Building Bazley's bound for ¹Σ⁺, ³Σ⁺ and ³Π in LiHe₂H⁶⁺ (line with spacings R, 3R/2 and R, R = 1.25 bohr)

Two electrons move in the continuum around fixed nuclei: Li, H, He(1) and He(2) lie on a line in that order, with spacings R, 3R/2 and R, where R = 1.25. In atomic units Ĥ = h₁ + h₂ + 1/r₁₂, with h = −∇²/2 − 3/r_Li − 1/r_H − 2/r_He(1) − 2/r_He(2). Energies omit the nuclear repulsion, 3/1.25 + 4/1.25 + 2/1.875 + 2/3.125 + 6/3.125 + 6/4.375 ≈ 10.598. The point group is C∞v, of whose rotations about the z axis only multiples of 45° are used to sort the states. In each of the sectors ¹Σ⁺ (totally symmetric), ³Σ⁺ and ³Π (transforming like x), the levels are E₀ ≤ E₁ ≤ …, with each multiplet counted once. Which configurations carry the lower bound on E₀?

Bounds are rounded outwards (lower ones down, upper ones up), and M's diagonal is rounded up with a margin. Gaps and percentages come from the printed numbers.

The states of h below −1.6 are counted by the eigenvalues above 1 of its Birman–Schwinger kernel. Expanding that in 2024 Sturmians, with a bound on the rest, shows that eigenvalue number 24 is at most 0.976, so there are only 23: 9×σ + 5×π + 2×δ. Gaussian orbitals |i⟩ approximate those, and 4×σ + 3×π more, marked °, allow for correlation. Bounds on their residuals prove h ≥ Σ eᵢ|i⟩⟨i| − 1.6(1 − P), where P projects on all 33. These are the main ones used below, with their radius about the centre of charge, their mean inverse distance from each kind of centre (which shows where they sit) and their e:

orbital | √⟨r²⟩ | ⟨1/r_Li⟩ | ⟨1/r_H⟩ | ⟨1/r_He(1)⟩ | ⟨1/r_He(2)⟩ | e
1σ | 2.05 | 2.96 | 0.85 | 0.33 | 0.23 | −6.434
2σ | 1.69 | 0.29 | 0.47 | 1.78 | 1.22 | −5.261
3σ | 1.90 | 0.43 | 0.74 | 0.94 | 1.32 | −4.137
4σ | 1.70 | 0.74 | 1.18 | 0.85 | 0.74 | −3.693
1π | 2.0 | 0.56 | 0.64 | 0.55 | 0.40 | −2.990
2π | 2.2 | 0.55 | 0.52 | 0.59 | 0.50 | −2.744
5σ | 2.7 | 0.64 | 0.58 | 0.44 | 0.30 | −2.548
6σ | 2.6 | 0.59 | 0.47 | 0.56 | 0.41 | −2.381
7σ | 2.4 | 0.54 | 0.61 | 0.56 | 0.48 | −2.186
3π | 2.5 | 0.47 | 0.48 | 0.48 | 0.49 | −2.141
4π | 3.3 | 0.33 | 0.38 | 0.39 | 0.31 | −1.769
10σ° | 2.3 | 1.10 | 0.79 | 1.16 | 0.47 | −1.364
11σ° | 2.7 | 1.59 | 0.66 | 0.72 | 0.32 | −1.086
8π° | 2.6 | 0.54 | 0.55 | 0.78 | 0.45 | −0.814

Without repulsion a configuration has its bare energy, the sum of its e. A state with an electron outside P is only known to lie above −6.434 − 1.6 = −8.034, a ceiling on every bound from these orbitals. Bazley's projection restores part of the repulsion: by Cauchy–Schwarz, 1/r₁₂ is at least the operator that is (Q r₁₂ Q)⁻¹ on a set Q of configurations and 0 elsewhere, so that replacement lowers every level. A bound is set either by an eigenvalue of the matrix inside Q or by something left outside. Q starts from the lowest configuration. Each later step adds the lowest one outside if that holds the bound down, and otherwise the one that gains most at that step. The first few give a certificate: with their bare energies D on a diagonal and a rounded matrix M ≥ Q r₁₂ Q, completing squares in D + M⁻¹ − x leaves as many negative ones as there are eigenvalues below x. That is done with the exact M⁻¹ and shown rounded, without terms under 0.0005, and rounding M and x can leave it a little below the table's row for the same configurations. The conclusions use each table's last row, and not these short certificates.

¹Σ⁺ has 13·14/2 (σ⊗σ) + 8·9/2 (π⊗π) + 2·3/2 (δ⊗δ) = 130 configurations. From above, 256 correlated Gaussians give −11.3907, which leaves 1.4773 to recover from bare (1σ)².

added to Q | its bare energy | bound set by | E₀ ≥ | recovered
(1σ)² | −6.434 − 6.434 = −12.868 | 1σ 2σ | −11.695 | 79.4%
1σ 2σ | −6.434 − 5.261 = −11.695 | Q's matrix | −11.522 | 91.1%
1σ 11σ° | −6.434 − 1.086 = −7.520 | Q's matrix | −11.510 | 91.9%
1σ 6σ | −6.434 − 2.381 = −8.815 | Q's matrix | −11.496 | 92.9%
1σ 5σ | −6.434 − 2.548 = −8.982 | Q's matrix | −11.474 | 94.4%
1σ 10σ° | −6.434 − 1.364 = −7.798 | Q's matrix | −11.450 | 96.0%
1σ 4σ | −6.434 − 3.693 = −10.127 | Q's matrix | −11.437 | 96.9%
all 130 |  | Q's matrix | −11.407 | 98.9%

For the first three, with x = −11.512:

rows of M | rows of M⁻¹, to four decimals | diagonal of D + M⁻¹ − x
0.743  −0.040  −0.119 | 1.3610  0.0155  0.0889 | 0.0050
−0.040  3.497  0.004 | 0.0155  0.2861  0.0004 | 0.1031
−0.119  0.004  1.821 | 0.0889  0.0004  0.5550 | 4.5470

The quadratic form is about 4.547(v₃ + 0.020v₁)² + 0.103(v₂ + 0.150v₁)² + 0.0009v₁². Outside Q nothing is below 1σ 3σ at −10.571, so E₀ ≥ −11.512, against the table's −11.510.

³Σ⁺ has 13·12/2 (σ⊗σ) + 8·7/2 (π⊗π) + 2·1/2 (δ⊗δ) = 107 configurations. From above, 256 correlated Gaussians give −11.3880, which leaves 0.3070 to recover from bare 1σ 2σ.

added to Q | its bare energy | bound set by | E₀ ≥ | recovered
1σ 2σ | −6.434 − 5.261 = −11.695 | Q's matrix | −11.410 | 92.8%
1σ 3σ | −6.434 − 4.137 = −10.571 | Q's matrix | −11.403 | 95.1%
2σ 4σ | −5.261 − 3.693 = −8.954 | Q's matrix | −11.402 | 95.4%
2σ 5σ | −5.261 − 2.548 = −7.809 | Q's matrix | −11.401 | 95.8%
2σ 3σ | −5.261 − 4.137 = −9.398 | Q's matrix | −11.401 | 95.8%
1σ 7σ | −6.434 − 2.186 = −8.620 | Q's matrix | −11.401 | 95.8%
2σ 11σ° | −5.261 − 1.086 = −6.347 | Q's matrix | −11.400 | 96.1%
all 107 |  | Q's matrix | −11.399 | 96.4%

For the first three, with x = −11.403:

rows of M | rows of M⁻¹, to four decimals | diagonal of D + M⁻¹ − x
3.51  −0.59  −0.20 | 0.2955  0.0539  0.0264 | 0.0035
−0.59  3.24  −0.01 | 0.0539  0.3185  0.0062 | 1.1505
−0.20  −0.01  2.26 | 0.0264  0.0062  0.4448 | 2.8938

The quadratic form is about 2.894(v₃ + 0.009v₁ + 0.002v₂)² + 1.150(v₂ + 0.047v₁)² + 0.0007v₁². Outside Q nothing is below 1σ 4σ at −10.127, so E₀ ≥ −11.403, against the table's −11.402.

³Π has 13·8 (σ⊗π) + 8·2 (π⊗δ) = 120 configurations. From above, 256 correlated Gaussians give −9.0169, which leaves 0.4071 to recover from bare 1σ 1π.

added to Q | its bare energy | bound set by | E₀ ≥ | recovered
1σ 1π | −6.434 − 2.990 = −9.424 | 1σ 2π | −9.178 | 60.4%
1σ 2π | −6.434 − 2.744 = −9.178 | Q's matrix | −9.037 | 95.1%
1σ 4π | −6.434 − 1.769 = −8.203 | Q's matrix | −9.035 | 95.6%
1σ 3π | −6.434 − 2.141 = −8.575 | Q's matrix | −9.033 | 96.0%
1π 5σ | −2.990 − 2.548 = −5.538 | Q's matrix | −9.032 | 96.3%
1σ 8π° | −6.434 − 0.814 = −7.248 | Q's matrix | −9.031 | 96.5%
4σ 2π | −3.693 − 2.744 = −6.437 | Q's matrix | −9.031 | 96.5%
all 120 |  | Q's matrix | −9.027 | 97.5%

For the first three, with x = −9.037:

rows of M | rows of M⁻¹, to four decimals | diagonal of D + M⁻¹ − x
2.40  −0.92  −0.33 | 0.4827  0.1574  0.0411 | 0.0957
−0.92  2.81  0.04 | 0.1574  0.4073  0.0096 | 0.2663
−0.33  0.04  3.72 | 0.0411  0.0096  0.2724 | 1.1064

The quadratic form is about 1.106(v₃ + 0.037v₁ + 0.009v₂)² + 0.266(v₂ + 0.590v₁)² + 0.0014v₁². Outside Q nothing is below 1σ 3π at −8.575, so E₀ ≥ −9.037, against the table's −9.035. Ignoring everything outside Q, 1σ 1π alone, with its own ⟨r₁₂⟩, would give the false −9.424 + 1/2.388 ≈ −9.005. Using only M's diagonal would give −9.007, which is 0.0099 above the upper bound.

Taking out of the full Q every configuration with an orbital of one symmetry lowers the bounds by:

orbitals | ¹Σ⁺ | ³Σ⁺ | ³Π
σ | 1.461 (to bare (1σ)²) | 0.296 (to bare 1σ 2σ) | 0.397 (to bare 1σ 1π)
π | 0.005 | 0.001 | 0.397 (to bare 1σ 1π)
δ | under 0.001 | under 0.001 | under 0.001

The full bounds took 29 s. In the vector that attains each (uncertified), the slack comes from the projected repulsion and from replacing h by e. Those two parts reach from the unrounded bound up to that vector's own true energy, and so need not add up to the gap to the Gaussians' upper bound. That gap is also given relative to the ionization energy (the ion's ground energy, from a separate trial function, less this level's upper bound: −6.427 + 11.390 = 4.963 for ¹Σ⁺, −6.427 + 11.388 = 4.961 for ³Σ⁺, −6.427 + 9.016 = 2.589 for ³Π).

sector | leading weights | true − projected repulsion | ⟨h₁ + h₂⟩ − bare | gap
¹Σ⁺ | 1σ 2σ 0.889, (1σ)² 0.108, 1σ 4σ 0.00065 | 0.4266 − 0.4101 = 0.0165 | 0.0118 | 0.0163 (0.33%)
³Σ⁺ | 1σ 2σ 0.997, 1σ 3σ 0.0023 | 0.2933 − 0.2930 = 0.0003 | 0.0109 | 0.0110 (0.22%)
³Π | 1σ 1π 0.729, 1σ 2π 0.266, 1σ 3π 0.0018 | 0.3296 − 0.3282 = 0.0014 | 0.0084 | 0.0101 (0.39%)